Exactly solvable pieces for the spin-3/2 Heisenberg model on the J₁–J₂ body-centred cubic lattice, J = (1, 1/3)

Spins 3/2 sit on the infinite J₁–J₂ body-centred cubic lattice. Its 3D cell has one site (A), and A(1,0,0) is A shifted by (1,0,0) cells. Each cell's seven bonds form two symmetry classes:
class 1, J₁ = 1: A–A(1,0,0), A–A(0,1,0), A–A(0,0,1), A–A(1,1,1) (first neighbours, making a connected net)
class 2, J₂ = 1/3: A–A(1,1,0), A–A(1,0,1), A–A(0,1,1) (second neighbours, making separate nets)
H = Σ J Sᵢ·Sⱼ counts each bond once, with ħ = 1. Bound the ground-state energy per site, e.

Decimal bounds are rounded outwards (lower ones down, upper ones up). Gaps and percentages come from the printed numbers.

Let cₖ be the mean of ⟨S·S⟩ over class k. The classes have 4 and 3 bonds per site, so e = 4c₁ + c₂. An operator inequality on a small piece, averaged over its symmetry copies, constrains c₁ and c₂ in any state. Minimizing e under such constraints gives a lower bound. A piece's sites are numbered as listed, and a sum of spins shares its letter with its quantum number.

Single bonds allow −15/4 ≤ c₁, c₂ ≤ 9/4, so e ≥ −75/4, with the optimum c = (−15/4, −15/4).

Stars.
(a) On the eight-arm star {A, A(1,0,0), A(−1,0,0), A(0,1,0), A(0,−1,0), A(0,0,1), A(0,0,−1), A(1,1,1), A(−1,−1,−1)}, K = S₂+…+S₉ and T = S₁+K give S₁·K = (1/2)T(T+1) − (1/2)K(K+1) − 15/8, with minimum −39/2 at (K, T) = (12, 21/2) (next −18 at (11, 19/2), then −33/2 at (10, 17/2)). Its eight bonds of class 1 give 8c₁ ≥ −39/2, which the last optimum's −30 violates.
(b) On the 14-arm star {A, A(1,0,0), A(−1,0,0), A(0,1,0), A(0,−1,0), A(0,0,1), A(0,0,−1), A(1,1,0), A(−1,−1,0), A(1,0,1), A(−1,0,−1), A(0,1,1), A(0,−1,−1), A(1,1,1), A(−1,−1,−1)}, K = S₂+…+S₁₅ and T = S₁+K give S₁·K = (1/2)T(T+1) − (1/2)K(K+1) − 15/8, with minimum −33 at (K, T) = (21, 39/2) (next −63/2 at (20, 37/2), then −30 at (19, 35/2)). Its eight class-1 and six class-2 bonds give 8c₁ + 6c₂ ≥ −33, which the last optimum's −105/2 violates.
By (a) and (b), e = (1/3)(8c₁) + (1/6)(8c₁ + 6c₂) ≥ −13/2 − 11/2 = −12, now at c = (−39/16, −9/4).

Simplices.
(c) On the tetrahedron {A, A(1,0,0), A(0,0,−1), A(0,−1,−1)}, T = S₁+S₂+S₃+S₄ gives S₁·S₂ + S₁·S₃ + S₁·S₄ + S₂·S₃ + S₂·S₄ + S₃·S₄ = (1/2)T(T+1) − 15/2, with minimum −15/2 at T = 0 (next −13/2 at 1, then −9/2 at 2). Its bonds 1–2, 1–3, 2–4, 3–4 (class 1) and 1–4, 2–3 (class 2) give 4c₁ + 2c₂ ≥ −15/2, which the last optimum's −57/4 violates.
By (a) and (c), e = (1/4)(8c₁) + (1/2)(4c₁ + 2c₂) ≥ −39/8 − 15/4 = −69/8, now at c = (−39/16, 9/8).

Complete multipartite pieces.
(d) On the triangular bipyramid {A, A(1,0,0), A(0,−1,−1), A(0,−1,0), A(0,0,−1)}, K = S₄+S₅ and T = S₁+S₂+S₃+K give S₁·S₂ + S₁·S₃ + S₁·K + S₂·S₃ + S₂·K + S₃·K = (1/2)T(T+1) − (1/2)K(K+1) − 45/8, with minimum −45/4 at (K, T) = (3, 1/2) (next −39/4 at (3, 3/2), then −33/4 at (2, 1/2)). Its bonds 1–2, 1–4, 1–5, 2–3, 3–4, 3–5 (class 1) and 1–3, 2–4, 2–5 (class 2) give 6c₁ + 3c₂ ≥ −45/4, which the last optimum's −45/4 just meets.
They gain nothing, as c = (−39/16, 9/8) still satisfies all 9 inequalities kept for these pieces. The others aren't listed here.

Pieces with weighted inner bonds.
(e) On the four-triangle windmill {A, A(1,0,0), A(1,1,1), A(−1,0,0), A(−1,−1,−1), A(0,1,0), A(0,0,−1), A(0,−1,0), A(0,0,1)}, K = S₂+S₃, L = S₄+S₅, M = S₆+S₇, N = S₈+S₉, P = K+L+M+N and T = S₁+P give 2S₁·P + S₈·S₉ + S₆·S₇ + S₄·S₅ + S₂·S₃ = T(T+1) − P(P+1) + (1/2)N(N+1) + (1/2)M(M+1) + (1/2)L(L+1) + (1/2)K(K+1) − 75/4, with minimum −30 at (K, L, M, N, P, T) = (2, 2, 2, 2, 8, 13/2), (2, 2, 2, 3, 9, 15/2), (2, 2, 3, 3, 10, 17/2), (2, 3, 3, 3, 11, 19/2) and (3, 3, 3, 3, 12, 21/2) (next −29), up to swapping like groups of sites. Its eight class-1 and four class-2 bonds, counted with their weights, give 16c₁ + 4c₂ ≥ −30, which the last optimum's −69/2 violates.
By (e), e = (1/4)(16c₁ + 4c₂) ≥ −15/2, now at c = (−249/112, 39/28).

Trial states give upper bounds.
Put A up, reversing with each step along the first, second or third axis. Then 4 of 4 and 0 of 3 bonds are antiparallel, so c = (−9/4, 9/4) and e ≤ −27/4 = −6.75.
On each antiparallel bond, with i up and j down, now apply exp(−2iθ SˣᵢSʸⱼ), and write s = sin θ, u = cos θ. These gates commute, and a partner of spin S shortens a site's mean spin by u^(2S). Summing 2S over a site's partners gives m = 24. With g = uᵐ⁻¹, a gated bond's ⟨S·S⟩ is multiplied by gᵢgⱼ + s(gᵢ + gⱼ), and any other's by u^(2S) for each partner that its ends don't share:
  c₁ = −(9/4)u⁴⁶ − (9/2)su²³
  c₂ = (9/4)u²⁴
At s = 0.05, c ≈ (−2.34274, 2.18342) and e ≤ −7.1875.

Each row keeps the pieces above it, except in the last column. Gaps run from the exact fractions above to the −7.1875 of the gated state, relative to its magnitude.
pieces added | inequalities kept for these pieces (the strongest for each left side) | e ≥ | gap | e ≥ from these and single bonds
single bonds | 4 | −18.7500 | 161% | −18.7500
stars | 6 | −12.0000 | 67% | −12.0000
simplices | 1 | −8.6250 | 20% | −9.7500
complete multipartite pieces | 9 | −8.6250 | 20% | −9.0000
pieces with weighted inner bonds | 138 | −7.5000 | 4.3% | −7.5000
The last column also rests on:
  8c₁ ≥ −21, from equal weights on the complete bipartite graph of 2 + 4 sites {A, A(1,1,0), A(1,0,0), A(0,1,0), A(0,0,−1), A(1,1,1)}
  for simplices, e = (−c₂) + (4c₁ + 2c₂) ≥ −9/4 − 15/2 = −39/4
  for complete multipartite pieces, e = (1/3)(6c₁ + 3c₂) + (1/4)(8c₁) ≥ −15/4 − 21/4 = −9
Of the inequalities kept in all rows together, 148 aren't printed above, as no bound in the table needs them.

So −7.5000 ≤ e ≤ −7.1875. With e ≤ −7.1875, single bonds and the lettered inequalities force −2.438 ≤ c₁ ≤ −1.718; c₂ ≥ −0.313.

Varying J₂ alone also uses:
  6c₂ ≥ −15, from equal weights on the six-arm star {A, A(1,1,0), A(−1,−1,0), A(1,0,1), A(−1,0,−1), A(0,1,1), A(0,−1,−1)}
  32c₁ + 15c₂ ≥ −201/4, from weights 7 (1–2), 4 (1–3, 1–4, 1–5, 1–6, 2–3, 2–4, 2–5, 2–6) and 2 (3–5, 3–6, 4–5, 4–6) on the 6-site piece {A, A(1,1,0), A(1,0,0), A(0,1,0), A(0,0,−1), A(1,1,1)}
  32c₁ + 17c₂ ≥ −219/4, from weights 5 (1–2), 4 (1–3, 1–4, 1–5, 1–6, 2–3, 2–4, 2–5, 2–6) and 3 (3–5, 3–6, 4–5, 4–6) on the 6-site piece {A, A(1,1,0), A(1,0,0), A(0,1,0), A(0,0,−1), A(1,1,1)}
  80c₁ + 39c₂ ≥ −513/4, from weights 15 (1–2), 10 (1–3, 1–4, 1–5, 1–6, 2–3, 2–4, 2–5, 2–6) and 6 (3–5, 3–6, 4–5, 4–6) on the 6-site piece {A, A(1,1,0), A(1,0,0), A(0,1,0), A(0,0,−1), A(1,1,1)}
The bound is then a broken line:
J₂ | optimal c | e ≥
0 to 1/3 | (−39/16, 9/4) | −39/4 + (27/4)J₂
1/3 to 5/8 | (−249/112, 39/28) | −249/28 + (117/28)J₂
5/8 to 13/20 | (−3/4, −7/4) | −3 − (21/4)J₂
13/20 to 17/24 | (−45/112, −69/28) | −45/28 − (207/28)J₂
17/24 to 2 | (−49/128, −5/2) | −49/32 − (15/2)J₂